A particle in a polyiamond of 39 triangles

·· ▲A ·· ▲B ·· ▲C ·· ··
▲D ▼E ▲F ▼G ▲H ▼I ▲J ▼K
▼L ▲M ▼N ▲O ▼P ▲Q ▼R ▲S
·· ▼T ▲U ▼V ▲W ▼X ▲Y ··
▼Z ▲a ▼b ▲c ▼d ▲e ▼f ▲g
▲h ▼i ▲j ▼k ▲l ▼m ·· ··

These equilateral triangles of side 1 are joined along their common edges. Bound the lowest eigenvalue λ₁ of the continuum −∇² with hard walls. Then enclose the next levels.

Bounds are rounded outwards (lower ones down, upper ones up), and the tabulated levels μ are rounded down. Gaps and ratios come from the printed bounds.

The area is 39√3/4, so Faber–Krahn gives λ₁ ≥ 1.075. Along the three lattice directions, chord lengths ℓ are at most (6, 5, 4) in H, O, P and b; (5, 5, 4) in Q, c and d; (6, 5, 3) in U and V. Each chord costs at least π²/ℓ², |∇ψ|² is 2/3 of the three squared derivatives' sum, and no triangle, listed or not, has a smaller Σ1/ℓ² than the first, so λ₁ ≥ (2π²/3)(1/36 + 1/25 + 1/16) ≥ 0.8571.

Crouzeix–Raviart functions are linear on each triangle and match only at edge midpoints. Their lowest level μ obeys μu = 16u − 4s, where s sums u over the other edges of an edge's two triangles. By Collatz–Wielandt, the largest s/u for any positive u on the 47 inner edges bounds μ from below:

edge | u | s | s/u ≤
AE | 17 | 20 + 41 = 61 | 3.589
BG | 30 | 52 + 57 = 109 | 3.634
CI | 25 | 53 + 38 = 91 | 3.640
DE | 20 | 17 + 14 + 41 = 72 | 3.600
DL | 14 | 20 + 29 = 49 | 3.500
EF | 41 | 17 + 20 + 52 + 62 = 151 | 3.683
FG | 52 | 30 + 41 + 62 + 57 = 190 | 3.654
FN | 62 | 41 + 52 + 56 + 80 = 229 | 3.694
GH | 57 | 30 + 52 + 53 + 76 = 211 | 3.702
HI | 53 | 25 + 57 + 76 + 38 = 196 | 3.699
HP | 76 | 57 + 53 + 88 + 80 = 278 | 3.658
IJ | 38 | 25 + 53 + 22 + 40 = 140 | 3.685
JK | 22 | 38 + 40 = 78 | 3.546
JR | 40 | 38 + 22 + 60 + 27 = 147 | 3.675
LM | 29 | 14 + 56 + 36 = 106 | 3.656
MN | 56 | 62 + 29 + 36 + 80 = 207 | 3.697
MT | 36 | 29 + 56 + 48 = 133 | 3.695
NO | 80 | 62 + 56 + 88 + 90 = 296 | 3.700
OP | 88 | 76 + 80 + 90 + 80 = 326 | 3.705
OV | 90 | 80 + 88 + 78 + 87 = 333 | 3.700
PQ | 80 | 76 + 88 + 60 + 72 = 296 | 3.700
QR | 60 | 40 + 80 + 72 + 27 = 219 | 3.650
QX | 72 | 80 + 60 + 77 + 48 = 265 | 3.681
RS | 27 | 40 + 60 = 100 | 3.704
TU | 48 | 36 + 78 + 63 = 177 | 3.688
UV | 78 | 90 + 48 + 63 + 87 = 288 | 3.693
Ub | 63 | 48 + 78 + 46 + 60 = 232 | 3.683
VW | 87 | 90 + 78 + 77 + 77 = 322 | 3.702
WX | 77 | 72 + 87 + 77 + 48 = 284 | 3.689
Wd | 77 | 87 + 77 + 65 + 56 = 285 | 3.702
XY | 48 | 72 + 77 + 27 = 176 | 3.667
Yf | 27 | 48 + 35 + 17 = 100 | 3.704
Za | 20 | 46 + 26 = 72 | 3.600
ab | 46 | 63 + 20 + 26 + 60 = 169 | 3.674
ai | 26 | 20 + 46 + 12 + 17 = 95 | 3.654
bc | 60 | 63 + 46 + 65 + 47 = 221 | 3.684
cd | 65 | 77 + 60 + 47 + 56 = 240 | 3.693
ck | 47 | 60 + 65 + 24 + 24 = 173 | 3.681
de | 56 | 77 + 65 + 35 + 29 = 206 | 3.679
ef | 35 | 27 + 56 + 29 + 17 = 129 | 3.686
em | 29 | 56 + 35 + 15 = 106 | 3.656
fg | 17 | 27 + 35 = 62 | 3.648
hi | 12 | 26 + 17 = 43 | 3.584
ij | 17 | 26 + 12 + 24 = 62 | 3.648
jk | 24 | 47 + 17 + 24 = 88 | 3.667
kl | 24 | 47 + 24 + 15 = 86 | 3.584
lm | 15 | 29 + 24 = 53 | 3.534

So μ ≥ 16 − 4×163/44 = 13/11, from OP. Liu's bound 1/λ₁ ≤ 1/μ + (0.1893h)² allows for what such functions miss on triangles of side h. With h = 1 it gives λ₁ ≥ 1.133. From above, take a continuous piecewise linear ψ with these values on the lattice with h = 1/2, where dots lie on the wall:

         ·       ·       ·
       ·   ·   ·   ·   ·   ·
     ·   1   ·   3   ·   2   ·   ·   ·
   ·   3   5   7   7   6   4   1   ·
 ·   3   7  10  12  11   8   4   ·
   ·   5  10  14  15  12   7   2   ·
     ·   7  13  16  15  10   ·   ·   ·
       ·   8  14  16  13   7   ·
 ·   ·   ·  10  14  14  10   5   ·
   ·   2   6  10  12  10   6   2   ·
     ·   3   6   8   8   5   ·   ·   ·
   ·   1   3   4   4   3   ·
 ·   ·   ·   ·   ·   ·   ·

With Σψ² = 4268 and Σψψ′ = 11547 over neighbouring pairs, λ₁ ≤ 32(12804 − 11547)/(12804 + 11547) ≤ 1.652. On finer meshes, the same two methods give:

h | edges | μ | lower | upper | gap/upper | time
1/2 | 211 | 1.4087 | 1.391 | 1.642 | 15% | 20 ms
1/4 | 890 | 1.468 | 1.463 | 1.559 | 6.2% | 30 ms
1/8 | 3652 | 1.4924 | 1.491 | 1.529 | 2.5% | 0.1 s
1/16 | 14792 | 1.5024 | 1.502 | 1.518 | 1.1% | 2.0 s (also bounding λ₂ to λ₉)

The finest mesh also proves λ₂ ≥ ρ = 2.83. For a normalized trial state u of energy Λ < ρ and a field σ with div σ = −Λu, let η² = ∫|σ − ∇u|². Lehmann–Goerisch gives 1/λ₁ ≤ 1/Λ + ρη²/(Λ²(ρ − Λ)).

degree | triangles | η² | lower | upper Λ | gap/upper | time
2 | 156 | 0.0294 | 1.468 | 1.5303 | 4.1% | 20 ms
4 | 156 | 0.0077 | 1.498 | 1.515 | 1.1% | 40 ms
2 | 308, graded | 0.0038 | 1.5050 | 1.5132 | 0.54% | 30 ms
4 | 460, graded | 3.56×10⁻⁵ | 1.509823 | 1.509900 | 0.0051% | 0.1 s

With λ₆ ≥ 7.93 and five trial states of degree 4, the matrix form of the same bound gives:

level | Liu, h = 1/16 | lower | upper | upper over λ₁'s
2 | 2.836 | 2.84702 | 2.84718 | 1.89
3 | 4.183 | 4.20331 | 4.20369 | 2.78
4 | 5.114 | 5.13180 | 5.13213 | 3.40
5 | 5.704 | 5.72910 | 5.72976 | 3.79